Moment bounds for a ligand-bridged pair of ions of spin 1 and 3/2, with a hole

The cluster has six orbitals and six electrons, with model parameters in eV:
- ion A: orbitals d₁ and d₂ at ε = −3.8; U = 4, J = 0.6
- ligand L: orbital p at ε = −3; U = 3
- ion B: orbitals d₁, d₂ and d₃ at ε = −6.6; U = 4, J = 0.6
Each atom has Σ εᵢnᵢ + U Σ nᵢ↑nᵢ↓, plus Kanamori's (U − 5J/2)nᵢnⱼ − 2J Sᵢ·Sⱼ + J(c†ᵢ↑c†ᵢ↓cⱼ↓cⱼ↑ + h.c.) for each pair of its orbitals. The hopping −t Σσ (c†ᵢσ cⱼσ + h.c.) has t = 0.8 for A(d₁)–L(p) and B(d₁)–L(p).

E(S) is this finite model's lowest energy with total spin S, measured from −21.6 eV, the rounded minimum without hopping. Do high-degree operators on single atoms or bilinears between atoms give the better lower bound?

Bounds are rounded outwards (lower ones down, upper ones up, after a tiny safety margin that can shift even round values). Gaps and percentages come from the printed numbers, and those marked ≤ are rounded up.

Writing n(s) for n electrons with spin s, the interacting atoms have these lowest energies at and near their fillings:
- A: 1(1/2) at −3.8; 2(0) at −4.2; 2(1) at −5.4; 3(1/2) at −2.4
- L: 0(0) at 0; 1(1/2) at −3; 2(0) at −3
- B: 2(0) at −9.8; 2(1) at −11; 3(1/2) at −11.4; 3(3/2) at −13.2; 4(0) at −9; 4(1) at −10.2

Without hopping, a lowest state has 2(1) on A, 1(1/2) on L and 3(3/2) on B, at −5.4 − 3 − 13.2. With it, numerical eigenvectors give E(0) ≤ −0.52603, E(1) ≤ −0.80288, E(2) ≤ −0.91075 and E(3) ≤ 0.0001. For certified lower bounds we minimize ⟨H⟩ over symmetric moments that make ⟨X†Y⟩ positive semidefinite for X and Y in one list for the whole cluster, in a state annihilated by Σnᵢ − 6, by the total Sᶻ − S and S⁺, and by operators that lead to an impossible sector. The list always has 1, c, c† and the bilinears within each atom.

One route adds the bilinears between atoms, which gives the D, Q and G conditions. The other makes each interacting atom's density matrix positive, and adds the spin-½ parts of its cubic operators c†cc and quintic ones c†c†ccc, with adjoints, in which just one orbital, a hopping one, appears an odd number of times. For example, with A's orbitals numbered in order, the commutator of c₁↑ with that atom's energy is −3.8c₁↑ + 4n₁↓c₁↑ + 2.2n₂↑c₁↑ + 2.8n₂↓c₁↑ − 0.6S⁻₂c₁↓ + 0.6c†₁↓c₂↓c₂↑. Spin dressing adds Sᶻc↑ + S⁻c↓, with an ion's spin and another atom's hopping electron.

constraints | moments for each S | seconds | E(0) ≥ | E(1) ≥ | E(2) ≥ | gap/|E(2)|
atomic density matrices | 68, 129, 129 | 0.3 | −2.263 | −2.263 | −1.954 | 115%
those + cubic | 110, 213, 213 | 0.8 | −1.065 | −1.060 | −0.9324 | 2.4%
those + cubic + quintic | 248, 489, 489 | 2.4 | −1.060 | −1.052 | −0.9302 | 2.1%
DQG | 79, 170, 170 | 0.5 | −0.5958 | −0.8764 | −0.91076 | ≤0.01%
DQG + atomic density matrices | 101, 213, 213 | 0.6 | −0.5929 | −0.8737 | −0.91076 | ≤0.01%
both routes | 263, 537, 537 | 2.6 | −0.5479 | −0.8570 | −0.91076 | ≤0.01%
both + spin dressing | 333, 698, 698 | 5.7 | −0.5286 | −0.8388 | −0.91076 | ≤0.01%

For the quintet, which hopping takes down to −0.911 eV, DQG ends within 0.01 meV, while the atomic route leaves 19.45 meV. The trial states put the triplet 107.87 meV above the quintet, and the table proves at least 71.95 meV. These are some uncertified optimal moments for S = 2, each rounded on its own, where a hop is Σσ (c†c + h.c.).

mean of | first row | with cubic | DQG | last row | trial state, symmetrized
electrons in A(d₁) | 1.000 | 0.878 | 0.879 | 0.879 | 0.879
electrons in A(d₂) | 1.000 | 1.000 | 1.000 | 1.000 | 1.000
electrons in L(p) | 1.000 | 1.176 | 1.172 | 1.172 | 1.172
electrons in B(d₁) | 1.000 | 0.946 | 0.949 | 0.949 | 0.949
electrons in B(d₂) | 1.000 | 1.000 | 1.000 | 1.000 | 1.000
spin squared on A | 1.858 | 1.763 | 1.762 | 1.762 | 1.762
spin squared on B | 3.549 | 3.560 | 3.569 | 3.569 | 3.569
hop A(d₁)–L(p) | 1.467 | 1.151 | 1.133 | 1.133 | 1.133
hop L(p)–B(d₁) | 1.232 | 0.789 | 0.791 | 0.791 | 0.791
spin product of A and B | 0.830 | 1.173 | 1.265 | 1.265 | 1.265

Scaling every hopping changes the comparison as follows.

S | factor | E(S) ≤ | with cubic | gap | DQG | gap
0 | 0.25 | −0.0331 | −0.0850 | 157% | −0.0427 | 29%
0 | 0.5 | −0.1323 | −0.321 | 143% | −0.1650 | 25%
0 | 2 | −1.9758 | −2.964 | 50% | −2.0208 | 2.3%
0 | 4 | −5.9881 | −7.184 | 20% | −6.0240 | 0.60%
1 | 0.25 | −0.0574 | −0.0839 | 46% | −0.0695 | 21%
1 | 0.5 | −0.2226 | −0.3172 | 42% | −0.2590 | 16%
1 | 2 | −2.4992 | −2.953 | 18% | −2.5801 | 3.2%
1 | 4 | −6.5959 | −7.175 | 8.8% | −6.6494 | 0.81%
2 | 0.25 | −0.068247 | −0.0703 | 3.0% | −0.068249 | ≤0.01%
2 | 0.5 | −0.26151 | −0.2703 | 3.4% | −0.26152 | ≤0.01%
2 | 2 | −2.69599 | −2.7232 | 1.0% | −2.69600 | ≤0.01%
2 | 4 | −6.85126 | −6.8717 | 0.30% | −6.85127 | ≤0.01%